Two electrons and a fixed charge of −2 in a trap, lowest ³Pᵉ state: a moment bootstrap for the energy, and which identities to add

Electrons 1 and 2 move around a fixed centre of charge −2. Their distances from it are a and b, and from each other u, and ∇ acts on the coordinates of both. A harmonic trap of frequency 0.3 pulls both towards the centre. E is the lowest level with orbital angular momentum 1 and even parity. In atomic units
  H = −∇²/2 + V, with V = 2/a + 2/b + 1/u + 9a²/200 + 9b²/200.
A large variational calculation gives E ≈ 3.14747 (computed). The task is to prove a lower bound without a basis set.

The configurations are |a − b| ≤ u ≤ a + b. The cosines of the triangle's angles at 1, 2 and the centre are c₁ = (a² + u² − b²)/(2au), c₂ = (b² + u² − a²)/(2bu) and c = (a² + b² − u²)/(2ab). The Cartesian coordinates x₁, y₁, x₂, y₂ are measured from the centre. The lowest state with angular momentum 0 about the z axis is unique and has no nodes beyond those that its symmetry forces, so it is χ times a function of a, b and u that is symmetric in a and b, where χ = x₁y₂ − y₁x₂. As ∇²χ = 0, ∇²(χf) = χΔf, where Δf = ∇²f + 2∇χ·∇f/χ. Then
  |∇a|² = 1, |∇b|² = 1, |∇u|² = 2, ∇a·∇b = 0, ∇a·∇u = c₁, ∇b·∇u = c₂, Δa = 4/a, Δb = 4/b, Δu = 8/u.

Let ψ be the lowest state, ⟨X⟩ the mean of X with weight |ψ|², and g = ∇ ln(ψ/χ). For any function f, ⟨f(H − E)⟩ = 0, which after integrating by parts reads
  ⟨f|g|²/2 + f(V − E) − Δf/4⟩ = 0.
For any vector field Y, integrating by parts gives
  ⟨Y·g + div Y/2⟩ = 0,
where div includes the weight |χ|², so that div(h∇v) = ∇h·∇v + hΔv. Here Y and ∇f must stay bounded near the charges, have no jumps, and grow at most like a power, so that no boundary term is left. The bootstrap keeps a few of these identities, forgets that they come from a wave function, and allows any probability distribution of the configuration and of g that satisfies them. The bound is the lowest energy of any allowed distribution. An identity that this distribution already satisfies can't improve it alone. One that it violates may not either, if other distributions tie with it. To prove a bound, add the identities with multipliers, so that f and Y become sums, and κ multiplies the virial theorem, ⟨|g|²/2 − V′/2⟩ = 0, where V′ is the derivative of V with respect to a dilation, which multiplies each term by its degree in length. Completing the square in g gives
  ⟨f(V − E) − κV′/2 − Δf/4 + div Y/2 − |Y|²/(2(f + κ))⟩ ≤ 0, provided that f ≥ 0 and f + κ ≥ 0.
So if the function in these brackets is nowhere negative with E₀ in place of E, then (E − E₀)⟨f⟩ ≥ 0, and E ≥ E₀. “Proved” means that this was verified rigorously for all configurations by Bernstein subdivision. Proved bounds are rounded down, and the gaps and their percentages come from the bounds and E as printed. Limits are for ε → 0⁺, and a vanishing probability can still add to a mean that is large there. The distributions are rounded, so they meet even the kept identities only to within about 3% of their terms.

Each round scans a list of 25 simple identities for single additions, taking each f with its matching Y. It also looks for groups, by adding all the identities up to some degree and, if they gain, dropping the least useful in turn. It sets aside additions that gain too little, are numerically doubtful, or would bring more than 8 new identities or 20 in all. Of the rest it keeps the one with the largest estimate of ln(old gap/new gap)/(n + 1), even if another has a better bound. Here n is the number of identities added, and the gap is to the computed E. Any other additions shown are picked afterwards, and only if their bounds are worse and don't nearly tie. The tests on the distributions also come afterwards, and play no part in the choice.

Start with (1) and (2):
  (1) f = 1: ⟨|g|²⟩/2 + 2⟨1/a⟩ + 2⟨1/b⟩ + ⟨1/u⟩ + 9⟨a²⟩/200 + 9⟨b²⟩/200 − E = 0.
  (2) Y = ∇a + ∇b: ⟨∇a·g⟩ + ⟨∇b·g⟩ + 2⟨1/a⟩ + 2⟨1/b⟩ = 0.
With f = 1 and Y = 0.6∇a + 0.6∇b, E ≥ 2.7 is proved, which leaves a gap of 0.45 to the computed E.
The allowed distribution with the lowest energy is about this one (computed), which no wave function has:
  probability 1 at a = 3.35, b = 3.35, u = 6.7 (in line on opposite sides of the centre), with g = −0.6∇a − 0.6∇b

Round 1. Some of the candidate identities, tested on this distribution with E = 2.7:
  (3) Y = ∇u: ⟨∇u·g⟩ + 4⟨1/u⟩ = 0.
    Here the left side is −1.20 + 0.60 ≈ −0.60.
  (4) Y = a∇a + b∇b: ⟨a∇a·g⟩ + ⟨b∇b·g⟩ + 5 = 0.
    Here the left side is −2.01 − 2.01 + 5.00 ≈ 0.98.
  (5) The virial theorem, from ⟨[H, G]⟩ = 0 for the generator G of dilations: ⟨|g|²⟩/2 + ⟨1/a⟩ + ⟨1/b⟩ + ⟨1/u⟩/2 − 9⟨a²⟩/200 − 9⟨b²⟩/200 = 0.
    Here the left side is 0.360 + 0.299 + 0.299 + 0.075 − 0.505 − 0.505 ≈ 0.023.
  (6) f = a + b: ⟨(a + b)|g|²⟩/2 − ⟨1/a⟩ − ⟨1/b⟩ + 4 + 2⟨a/b⟩ + ⟨a/u⟩ + 2⟨b/a⟩ + ⟨b/u⟩ + 9⟨a³⟩/200 + 9⟨a²b⟩/200 + 9⟨ab²⟩/200 + 9⟨b³⟩/200 − E⟨a + b⟩ = 0.
    Here the left side is 2.4 − 0.3 − 0.3 + 4.0 + 2.0 + 0.5 + 2.0 + 0.5 + 1.7 + 1.7 + 1.7 + 1.7 − 18.1 ≈ −0.5.
Adding identities to those kept so far would give (computed):
  (4): E ≥ 3.01
  (5): no gain (meaning under about 1% of what is left to gain)
  (3), (4) and (6): E ≥ 3.12
  (3): E ≥ 2.76
Keep (3), (4) and (6). Leaving one of them out would give, for example (computed):
  (3) and (4) alone: E ≥ 3.06
  (3) and (6) alone: E ≥ 2.76
With f = 1 + 0.023a + 0.023b and Y = (0.43a − 0.7)∇a + (0.43b − 0.7)∇b − 0.14∇u, E ≥ 3.122 is proved, which leaves a gap of 0.025.
The allowed distribution with the lowest energy is about this one (computed), which no wave function has:
  probability 0.65 at a = 3.18, b = 3.18, u = 4.72 (96° apart as seen from the centre), with g = −0.582∇a − 0.582∇b + 0.12∇u
  probability 0.35 at a = 5.7, b = 2.5, u = 5.6 (75° apart as seen from the centre), with g = −1.47∇a − 0.32∇b + 0.12∇u

Round 2. Some of the candidate identities, tested on this distribution with E = 3.122:
  (7) Y = a²∇b + b²∇a: ⟨b²∇a·g⟩ + ⟨a²∇b·g⟩ + 2⟨a²/b⟩ + 2⟨b²/a⟩ = 0.
    Here the left side is −6.2 − 6.6 + 13.2 + 4.9 ≈ 5.3.
  (8) Y = ab∇u: ⟨ab∇u·g⟩ + 4⟨ab/u⟩ + ⟨ac₂⟩/2 + ⟨bc₁⟩/2 = 0.
    Here the left side is −9.81 + 9.13 + 0.95 + 1.16 ≈ 1.43.
  (9) Y = a∇b + b∇a: ⟨b∇a·g⟩ + ⟨a∇b·g⟩ + 2⟨a/b⟩ + 2⟨b/a⟩ = 0.
    Here the left side is −2.21 − 1.61 + 2.90 + 1.61 ≈ 0.69.
  (5) as above.
    Here the left side is 0.505 + 0.266 + 0.344 + 0.100 − 0.808 − 0.394 ≈ 0.013.
Adding identities to those kept so far would give (computed):
  (7): E ≥ 3.1263
  (8): E ≥ 3.1320
  (9): E ≥ 3.1257
  (5): no gain
Keep (8). With f = 1 + 0.0375a + 0.0375b and Y = (0.46a − 0.734)∇a + (0.46b − 0.734)∇b + (0.0097ab − 0.25)∇u, E ≥ 3.1317 is proved, which leaves a gap of 0.016.
The allowed distribution with the lowest energy is about this one (computed), which no wave function has:
  probability 0.601 at a = 4.93, b = 2.91, u = 5.63 (88° apart as seen from the centre), with g = −1.19∇a − 0.467∇b + 0.086∇u
  probability 0.36 at a = 2.8, b = 2.8, u = 4 (91° apart as seen from the centre), with g = −0.458∇a − 0.458∇b + 0.144∇u
  probability 0.022 at a = 5.2, b = 5.2, u = 10.4 (in line on opposite sides of the centre), with g = −1.19∇a − 1.19∇b − 0.0088∇u
  probability 0.017 at a = 1.9, b = 1.9, u = 3.8 (in line on opposite sides of the centre), with g = −0.123∇a − 0.123∇b + 0.188∇u

Round 3. Some of the candidate identities, tested on this distribution with E = 3.1317:
  (10) Y = u∇u: ⟨u∇u·g⟩ + 5 = 0.
    Here the left side is −4.70 + 5.00 ≈ 0.30.
  (11) Y = a∇u + b∇u: ⟨(a + b)∇u·g⟩ + ⟨c₁ + c₂⟩/2 + 4⟨a/u⟩ + 4⟨b/u⟩ = 0.
    Here the left side is −6.33 + 0.70 + 3.19 + 2.33 ≈ −0.11.
  (9) as above.
    Here the left side is −2.45 − 1.75 + 2.83 + 1.51 ≈ 0.14.
  (12) Y = au∇b + bu∇a: ⟨bu∇a·g⟩ + ⟨au∇b·g⟩ + 2⟨au/b⟩ + 2⟨bu/a⟩ + ⟨ac₂⟩/2 + ⟨bc₁⟩/2 = 0.
    Here the left side is −13.8 − 9.9 + 14.9 + 7.5 + 1.2 + 1.2 ≈ 1.1.
  (13) Y = u∇a + u∇b: ⟨u∇a·g⟩ + ⟨u∇b·g⟩ + ⟨c₁ + c₂⟩/2 + 2⟨u/a⟩ + 2⟨u/b⟩ = 0.
    Here the left side is −4.56 − 2.22 + 0.70 + 2.56 + 3.51 ≈ −0.01.
  (5) as above.
    Here the left side is 0.512 + 0.264 + 0.348 + 0.102 − 0.814 − 0.386 ≈ 0.026.
Adding identities to those kept so far would give (computed):
  (9), (10) and (11): E ≥ 3.1357
  (12): E ≥ 3.1322
  (13): no gain
  (5): E ≥ 3.1322
  (10): E ≥ 3.1330
Keep (9), (10) and (11). Leaving one of them out would give, for example (computed):
  (10) and (11) alone: E ≥ 3.1339
  (9) and (10) alone: E ≥ 3.1337
With f = 1 + 0.035a + 0.035b and Y = (−0.787 + 0.466a + 0.007b)∇a + (−0.787 + 0.007a + 0.466b)∇b + (−0.121 − 0.03a − 0.03b + 0.013u + 0.01ab)∇u, E ≥ 3.1352 is proved, which leaves a gap of 0.012.
The allowed distribution with the lowest energy is about this one (computed), which no wave function has:
  probability 0.501 at a = 4.56, b = 2.87, u = 4.68 (74° apart as seen from the centre), with g = −1.08∇a − 0.462∇b + 0.12∇u
  probability 0.18 at a = 3.36, b = 3.36, u = 4.15 (76° apart as seen from the centre), with g = −0.65∇a − 0.65∇b + 0.13∇u
  probability 0.18 at a = 2.3, b = 2.3, u = 4.6 (in line on opposite sides of the centre), with g = −0.259∇a − 0.259∇b + 0.126∇u
  probability 0.11 at a = 5.6, b = 3.2, u = 8.8 (in line on opposite sides of the centre), with g = −1.41∇a − 0.568∇b + 0.07∇u
  probability 0.029 at a = 5, b = 5, u = 10 (in line on opposite sides of the centre), with g = −1.17∇a − 1.17∇b + 0.03∇u

Round 4. Some of the candidate identities, tested on this distribution with E = 3.1352:
  (13) as above.
    Here the left side is −4.47 − 2.33 + 0.72 + 2.65 + 3.52 ≈ 0.09.
  (14) f = u: ⟨u|g|²⟩/2 − 2⟨1/u⟩ + 1 + 2⟨u/a⟩ + 2⟨u/b⟩ + 9⟨a²u⟩/200 + 9⟨b²u⟩/200 − E⟨u⟩ = 0.
    Here the left side is 3.0 − 0.4 + 1.0 + 2.7 + 3.5 + 4.5 + 2.2 − 16.2 ≈ 0.3.
  (15) f = au + bu: ⟨(au + bu)|g|²⟩/2 − ⟨c₁ + c₂⟩/2 − 2⟨a/u⟩ − ⟨u/a⟩ − 2⟨b/u⟩ − ⟨u/b⟩ + ⟨a⟩ + 2⟨au/b⟩ + 2⟨bu/a⟩ + ⟨b⟩ + 4⟨u⟩ + 9⟨a³u⟩/200 + 9⟨a²bu⟩/200 + 9⟨ab²u⟩/200 + 9⟨b³u⟩/200 − E⟨au + bu⟩ = 0.
    Here the left side is 24 − 0.7 − 2 − 1 − 1 − 2 + 4 + 15 + 8 + 3 + 21 + 21 + 14 + 10 + 7 − 118 ≈ 2.
  (12) as above.
    Here the left side is −14.1 − 10.5 + 14.6 + 7.8 + 1.2 + 1.2 ≈ 0.2.
  (16) Y = au∇a + bu∇b: ⟨au∇a·g⟩ + ⟨bu∇b·g⟩ + 5⟨u⟩ + ⟨ac₁⟩/2 + ⟨bc₂⟩/2 = 0.
    Here the left side is −21.1 − 7.7 + 25.9 + 1.7 + 0.9 ≈ −0.3.
  (5) as above.
    Here the left side is 0.504 + 0.267 + 0.347 + 0.102 − 0.791 − 0.403 ≈ 0.026.
  (17) Y = ab∇a + ab∇b: ⟨ab∇a·g⟩ + ⟨ab∇b·g⟩ + 5⟨a⟩/2 + 5⟨b⟩/2 = 0.
    Here the left side is −11.2 − 5.8 + 10.2 + 7.4 ≈ 0.6.
Adding identities to those kept so far would give (computed):
  (13): E ≥ 3.1360
  (13) and (14): E ≥ 3.1367
  (12), (15) and (16): E ≥ 3.1361
  (5): E ≥ 3.1358
  (17): E ≥ 3.1390
Keep (17). With f = 1 + 0.0434a + 0.0434b and Y = (−0.702 + 0.448a − 0.037b + 0.015ab)∇a + (−0.702 − 0.037a + 0.448b + 0.015ab)∇b + (−0.249 + 0.006a + 0.006b + 0.008u + 0.001ab)∇u, E ≥ 3.1387 is proved, which leaves a gap of 0.0088.
The allowed distribution with the lowest energy is about this one (computed), which no wave function has:
  probability 0.644 at a = 4.04, b = 3.29, u = 4.65 (78° apart as seen from the centre), with g = −0.899∇a − 0.623∇b + 0.12∇u
  probability 0.16 at a = 5.05, b = 2.05, u = 7.1 (in line on opposite sides of the centre), with g = −1.25∇a − 0.14∇b + 0.11∇u
  probability 0.15 at a = 2.25, b = 2.25, u = 3.95 (123° apart as seen from the centre), with g = −0.25∇a − 0.25∇b + 0.155∇u
  probability 0.046 at a = 5.5, b = 5.5, u = 11 (in line on opposite sides of the centre), with g = −1.36∇a − 1.36∇b + 0.044∇u

Round 5. Some of the candidate identities, tested on this distribution with E = 3.1387:
  (18) Y = u²∇u: ⟨u²∇u·g⟩ + 6⟨u⟩ = 0.
    Here the left side is −34.7 + 31.4 ≈ −3.3.
  (19) f = a² + b²: ⟨(a² + b²)|g|²⟩/2 − 5 + 2⟨a²/b⟩ + ⟨a²/u⟩ + 2⟨a⟩ + 2⟨b²/a⟩ + ⟨b²/u⟩ + 2⟨b⟩ + 9⟨a⁴⟩/200 + 9⟨a²b²⟩/100 + 9⟨b⁴⟩/200 − E⟨a² + b²⟩ = 0.
    Here the left side is 16.6 − 5.0 + 11.6 + 3.2 + 8.0 + 4.9 + 1.9 + 6.1 + 14.5 + 15.9 + 5.6 − 83.3 ≈ 0.0.
  (7) as above.
    Here the left side is −8.3 − 7.9 + 11.6 + 4.9 ≈ 0.3.
  (20) Y = a²∇a + b²∇b: ⟨a²∇a·g⟩ + ⟨b²∇b·g⟩ + 3⟨a⟩ + 3⟨b⟩ = 0.
    Here the left side is −15.1 − 5.8 + 12.0 + 9.1 ≈ 0.2.
  (13) as above.
    Here the left side is −4.46 − 2.44 + 0.74 + 2.64 + 3.64 ≈ 0.12.
  (14) as above.
    Here the left side is 3.1 − 0.4 + 1.0 + 2.6 + 3.6 + 4.3 + 2.5 − 16.4 ≈ 0.3.
Adding identities to those kept so far would give (computed):
  (18): E ≥ 3.1413
  (7), (19) and (20): E ≥ 3.1396
  (13): E ≥ 3.1395
  (13) and (14): E ≥ 3.1410
Keep (18). With f = 1 + 0.0405a + 0.0405b and Y = (−0.7244 + 0.45a − 0.026b + 0.012ab)∇a + (−0.7244 − 0.026a + 0.45b + 0.012ab)∇b + (−0.2013 − 0.02a − 0.02b + 0.028u + 0.007ab − 0.0015u²)∇u, E ≥ 3.1411 is proved, which leaves a gap of 0.0064.
The allowed distribution with the lowest energy is about this one (computed), which no wave function has:
  probability 0.344 at a = 4.63, b = 2.53, u = 5.89 (107° apart as seen from the centre), with g = −1.11∇a − 0.337∇b + 0.12∇u
  probability 0.31 at a = 3.3, b = 3.3, u = 3.43 (63° apart as seen from the centre), with g = −0.636∇a − 0.636∇b + 0.14∇u
  probability 0.17 at a = 4.7, b = 4.7, u = 7.4 (104° apart as seen from the centre), with g = −1.11∇a − 1.11∇b + 0.079∇u
  probability 0.11 at a = 2.2, b = 2.2, u = 4.4 (in line on opposite sides of the centre), with g = −0.226∇a − 0.226∇b + 0.137∇u
  probability 0.066 at a = 4.55, b = 2.15, u = 6.7 (in line on opposite sides of the centre), with g = −1.09∇a − 0.19∇b + 0.12∇u

Round 6. Some of the candidate identities, tested on this distribution with E = 3.1411:
  (21) f = u²: ⟨u²|g|²⟩/2 − 5 + 2⟨u²/a⟩ + 2⟨u²/b⟩ + ⟨u⟩ + 9⟨a²u²⟩/200 + 9⟨b²u²⟩/200 − E⟨u²⟩ = 0.
    Here the left side is 19.3 − 5.0 + 14.6 + 20.3 + 5.3 + 25.8 + 15.6 − 94.2 ≈ 1.7.
  (12) as above.
    Here the left side is −14.3 − 10.8 + 14.9 + 8.2 + 1.4 + 1.2 ≈ 0.6.
  (20) as above.
    Here the left side is −14.6 − 6.5 + 11.9 + 9.2 ≈ 0.0.
  (22) f = ab: ⟨ab|g|²⟩/2 − ⟨a/b⟩ − ⟨b/a⟩ + 2⟨a⟩ + ⟨ab/u⟩ + 2⟨b⟩ + 9⟨a³b⟩/200 + 9⟨ab³⟩/200 − E⟨ab⟩ = 0.
    Here the left side is 7.7 − 1.4 − 0.8 + 7.9 + 2.4 + 6.2 + 10.0 + 6.8 − 38.8 ≈ 0.0.
  (5) as above.
    Here the left side is 0.507 + 0.269 + 0.347 + 0.103 − 0.738 − 0.458 ≈ 0.030.
  (23) Y = u²∇a + u²∇b: ⟨u²∇a·g⟩ + ⟨u²∇b·g⟩ + 2⟨u²/a⟩ + 2⟨u²/b⟩ + ⟨u(c₁ + c₂)⟩ = 0.
    Here the left side is −26.8 − 15.3 + 14.6 + 20.3 + 8.1 ≈ 0.9.
  (15) as above.
    Here the left side is 25 − 0.7 − 2 − 1 − 1 − 2 + 4 + 15 + 8 + 3 + 21 + 19 + 14 + 11 + 10 − 121 ≈ 2.
  (16) as above.
    Here the left side is −19.6 − 9.7 + 26.4 + 1.6 + 1.1 ≈ −0.2.
Adding identities to those kept so far would give (computed):
  (5), (12), (20), (21) and (22): E ≥ 3.1447
  (5): E ≥ 3.1416
  (23): E ≥ 3.1415
  (12), (15) and (16): E ≥ 3.1424
  (20): no gain
Keep (5), (12), (20), (21) and (22). Leaving one of them out would give, for example (computed):
  (5), (12), (20) and (21) alone: E ≥ 3.1435
  (12), (20), (21) and (22) alone: E ≥ 3.1425
With f = 1 + 0.841a + 0.841b + 0.04ab + 0.0015u², Y = (−0.8222 + 0.17a − 0.785b + 0.28a² + 0.37ab + 0.026bu)∇a + (−0.8222 − 0.785a + 0.17b + 0.37ab + 0.026au + 0.28b²)∇b + (−0.297 − 0.18a − 0.18b + 0.162u − 0.0035ab − 0.007u²)∇u and κ = 0.5, E ≥ 3.1445 is proved, which leaves a gap of 0.0030.
One more round was tried, but did not end in a better proved bound.

With 16 identities, the gap is 0.66% of the first one.